Entropy of a five-state model with exclusions on the square lattice

Each site of the infinite square lattice is in one of the states a, b, c, d, e. Nearest neighbours may not form the pairs be, cc, cd, dd, de or ee, in either order. All allowed configurations have weight 1. Bound κ = lim Z^(1/N), where Z sums these weights on a rectangle of N sites with free boundaries. The entropy per site is ln κ.

Bounds are rounded outwards (lower ones down, upper ones up). Gaps and percentages come from the printed numbers.

Let λₙ and μₙ be the growth factors of Z per row on an open strip and on a cylinder, with rows of n sites. Building Z column by column instead uses a matrix S that is symmetric, because the weights are mirror symmetric. Rayleigh's principle for S, with half of a strip as trial vector, gives κ^(n−m) ≥ λₙ/λₘ for odd m < n, and tr Sⁿ gives κⁿ ≤ μₙ for even n (Calkin–Wilf).

Each growth factor is the top eigenvalue of a transfer matrix T. Rows equivalent under spatial symmetry form one class. Entry (i, j) sums the weights of all rows of class j that can follow one of class i. Rows that are forbidden, or that nothing can follow, are left out.

Strip of 1, on a, b, c, d, e: T = [1 1 1 1 1; 1 1 1 1 0; 1 1 0 0 1; 1 1 0 0 0; 1 0 1 0 0] has the characteristic factor x³ − 3x² − 3x + 4, so λ₁ ≈ 3.5289.
Strip of 2, on aa, ab, ac, ad, ae, bb, bc, bd, ce: T = [1 2 2 2 2 1 2 2 2; 1 2 2 2 1 1 2 2 1; 1 2 1 1 2 1 1 1 1; 1 2 1 1 1 1 1 1 0; 1 1 2 1 1 0 1 0 1; 1 2 2 2 0 1 2 2 0; 1 2 1 1 1 1 1 1 1; 1 2 1 1 0 1 1 1 0; 1 1 1 0 1 0 1 0 1] has the characteristic factor x⁴ − 9x³ − 19x² + 7x + 8, so λ₂ ≈ 10.707. Closing it changes nothing, so μ₂ = λ₂.
Cylinder of 3, on aaa, aab, aac, aad, aae, abb, abc, abd, ace, bbb, bbc, bbd: T = [1 3 3 3 3 3 6 6 6 1 3 3; 1 3 3 3 2 3 6 6 4 1 3 3; 1 3 2 2 3 3 4 4 4 1 2 2; 1 3 2 2 2 3 4 4 2 1 2 2; 1 2 3 2 2 1 4 2 4 0 1 0; 1 3 3 3 1 3 6 6 2 1 3 3; 1 3 2 2 2 3 4 4 3 1 2 2; 1 3 2 2 1 3 4 4 1 1 2 2; 1 2 2 1 2 1 3 1 3 0 1 0; 1 3 3 3 0 3 6 6 0 1 3 3; 1 3 2 2 1 3 4 4 2 1 2 2; 1 3 2 2 0 3 4 4 0 1 2 2] maps (43, 41, 33, 31, 23, 39, 32, 30, 18, 37, 30, 28) to (1235, 1176, 953, 894, 661, 1117, 912, 853, 517, 1058, 871, 812), so 853/30 ≤ μ₃ ≤ 871/30. Numerically, μ₃ ≈ 28.690.

Each eigenvalue lies between a Rayleigh quotient and the largest ratio (Tv)ᵢ/vᵢ of a positive vector (Collatz–Wielandt), and what follows uses those enclosures unrounded, or the exact values. The table takes the best m, and gives the least gap so far in ln κ over the entropy, Δ ≈ 1.13 per site. The time at n = 5 includes finding μ₅.
n | m | κ ≥ | κ ≤ | gap/Δ | time
2 | 1 | 3.0340 | 3.2722 | 6.7% | <0.01 s
3 | 1 | 3.0630 | – | 5.8% | <0.01 s
4 | 3 | 3.0906 | 3.1014 | 0.31% | 0.01 s
5 | 3 | 3.0912 | – | 0.29% | 0.05 s
6 | 5 | 3.0918 | 3.0929 | 0.031% | 0.5 s
7 | 5 | 3.0918 | – | 0.031% | 0.5 s
8 | 7 | 3.09188 | 3.09203 | 0.0043% | 15 s

Parity matters here: λ₃/λ₂ = 3.09232 exceeds κ and μ₃^(1/3) = 3.061 is below κ.

Altogether 1.128779 ≤ ln κ ≤ 1.128828. Averaging each interaction independently, like Pauling, gives κ ≈ 5 × (16/25)² = 2.0480, whose logarithm lies 36% of Δ below the lower bound.